Ground-space overlaps and the gap of a qutrit chain with a matrix-product ground state

On an infinite chain with the states |0⟩, |1⟩, |2⟩, Ω has amplitudes ⋯A(s₁)A(s₂)⋯, where
A(0) = [[2,1], [−1,2]]
A(1) = [[2,−1], [1,−1]]
A(2) = [[0,1], [1,−2]]
In H = Σhᵢ, each h projects 2 adjacent sites on the kernel of their density matrix in Ω. Bound the bulk gap Δ.

All bounds are rounded outwards (lower ones down, upper ones up). Percentages come from the printed bounds.

The entries of A(s₁)A(s₂) give the 2-site states that occur in Ω:
(1,1): 3|00⟩ + 5|01⟩ + |02⟩ + 5|10⟩ + 3|11⟩ − |12⟩ − |20⟩ + |21⟩ + |22⟩
(1,2): 4|00⟩ − 3|01⟩ − |11⟩ + 4|12⟩ + 2|20⟩ − |21⟩ − 2|22⟩
(2,1): −4|00⟩ + 2|02⟩ + 3|10⟩ + |11⟩ − |12⟩ + 4|20⟩ − 2|22⟩
(2,2): 3|00⟩ − |01⟩ − 5|02⟩ − |10⟩ + 3|12⟩ − 3|20⟩ + |21⟩ + 5|22⟩
They span 4 of 9 dimensions. Products of length 2 span all 2×2 matrices and 3 sites have exactly 4 zero-energy states. So on any longer stretch those differ only by their end indices, and Ω is the infinite chain's only one.

Lower bounds. Let εₘ be the least nonzero level of m consecutive terms with open ends. Terms more than 1 apart commute, so their products are ≥ 0, and ‖h‖ ≤ 1. Squaring the block and adding its translates, as Knabe did, then gives Δ ≥ (mεₘ − 1)/(m − 1), which no length below makes positive. A semidefinite program also finds a γ for which H² − γH splits into positive m-term pieces and positive distant products, so Δ ≥ γ.
m | largest matrix | εₘ ≥ | unknowns in the program | γ | seconds
2 | 27 | 0.2338 | 15 | 0.0632 | 0.02
3 | 81 | 0.1659 | 276 | 0.0997 | 0.1
4 | 243 | 0.1376 | 3003 | 0.1069 | 8
5 | 729 | 0.1239 | – | not run | 0.4

The transfer map E(X) = ΣA(s)XA(s)ᵀ is [[8,0,0,3], [0,2,−1,1], [0,−1,2,1], [3,−5,−5,9]] on X₁₁,X₁₂,X₂₁,X₂₂. From (x − 3)(x − 11)(x² − 7x + 13) = 0 its top eigenvalue is λ = 11, with left eigenvector L = [[2,−1], [−1,2]] and right R = [[10,1], [1,10]]. The next in modulus is 3.606e^(±0.08πi), so the correlation length is 0.897.

Inner products of n-site ground states are entries of Eⁿ:
E²: [[73,−15,−15,51], [3,0,−9,10], [3,−9,0,10], [51,−50,−50,80]]
E³: [[737,−270,−270,648], [54,−41,−68,90], [54,−68,−41,90], [648,−450,−450,773]]
E⁴: [[7840,−3510,−3510,7503], [702,−464,−545,863], [702,−545,−464,863], [7503,−4315,−4315,8001]]
E⁵: [[85229,−41025,−41025,84027], [8205,−4698,−4941,8864], [8205,−4941,−4698,8864], [84027,−44320,−44320,85888]]
They fix δ = ‖G_XY G_YZ − G_XYZ‖, where G projects on the zero-energy states of adjacent stretches X, Y, Z. Following Fannes, Nachtergaele and Werner, cover the chain by blocks XY of m terms, s = |X| = |Z| sites apart. Each is at least εₘ(1 − G), and those projectors add up to an operator with gap at least 1 − 2δ. Averaging over the s placements gives Δ ≥ (s/m)εₘ(1 − 2δ):
2+1+2 sites: δ ≤ 0.752, no bound
2+2+2 sites: δ ≤ 0.406, Δ ≥ (2/3)·0.1659·0.188 ≥ 0.0207
3+2+3 sites: δ ≤ 0.399, Δ ≥ (3/4)·0.1376·0.202 ≥ 0.0208
3+3+3 sites: δ ≤ 0.179, Δ ≥ (3/5)·0.1239·0.642 ≥ 0.0477
Nachtergaele's martingale method instead sorts an excitation by the leftmost site Z at which it leaves the ground space. If YZ has n sites and m terms, X is infinite and δ√n < 1, then Δ ≥ εₘ(1 − δ√n)²/m:
∞+2+1 sites: δ ≤ 0.406, δ√3 ≤ 0.704, Δ ≥ 0.2338·0.296²/2 ≥ 0.0102
∞+3+1 sites: δ ≤ 0.183, δ√4 ≤ 0.366, Δ ≥ 0.1659·0.634²/3 ≥ 0.0222
∞+4+1 sites: δ ≤ 0.074, δ√5 ≤ 0.166, Δ ≥ 0.1376·0.834²/4 ≥ 0.0239
∞+5+1 sites: δ ≤ 0.0276, δ√6 ≤ 0.068, Δ ≥ 0.1239·0.932²/5 ≥ 0.0215

One site has density matrix [[97,16,−42], [16,37,6], [−42,6,75]]/209. A single mode Σₓe^(ikx)(Oₓ − ⟨O⟩)Ω is orthogonal to Ω, so Δ is at most its energy f/S, where f and S are the Fourier sums over all x of ⟨O₀†HOₓ⟩ and of the connected Cₓ = ⟨O₀†Oₓ⟩. Cₓ and S come from unrounded values:
O | ⟨O⟩ | C₀, C₁, C₂ | f | k | S | Δ ≤
|0⟩⟨0| | 97/209 | 0.249, 0.00513, 0.00133 | 0.2635 − 0.06461 cos k | 0 | 0.2623 | 0.759
|0⟩⟨1| | 16/209 | 0.171, 0.0644, 0.0180 | 0.1026 + 0.01032 cos k | 0 | 0.3479 | 0.325
|0⟩⟨2| | −42/209 | 0.318, 0.0610, 0.0118 | 0.2345 − 0.01248 cos k | 0 | 0.4637 | 0.479
|1⟩⟨0| | 16/209 | 0.458, 0.0644, 0.0180 | 0.549 − 0.00874 cos k | 0 | 0.635 | 0.851
|1⟩⟨1| | 37/209 | 0.146, 56/43681, 0.0146 | 0.1499 − 0.05087 cos k | 0 | 0.2095 | 0.473
|1⟩⟨2| | 6/209 | 0.358, −67/7942, −0.00270 | 0.5432 − 0.09681 cos k | 0 | 0.3326 | 1.35
|2⟩⟨0| | −42/209 | 0.424, 0.0610, 0.0118 | 0.4808 + 0.02156 cos k | 0 | 0.5690 | 0.883
|2⟩⟨1| | 6/209 | 0.176, −67/7942, −0.00270 | 0.255 − 0.0561 cos k | π/3 | 0.173 | 1.32
|2⟩⟨2| | 75/209 | 0.230, 0.0570, 0.0500 | 0.1854 − 0.02203 cos k | 0 | 0.5303 | 0.309
Optimizing a plane wave of one tensor that replaces the A's on 1, 2, 3, 4, 5 sites (8, 24, 72, 216, 648 parameters, 2 s) gives Δ ≤ 0.1118, 0.1103, 0.1099, 0.1098, 0.1098 at k = 0.

So 0.1069 ≤ Δ ≤ 0.1098, a width of 2.6% of the upper bound. Overlapping blocks reach 43% of the upper bound, and the martingale method 22%.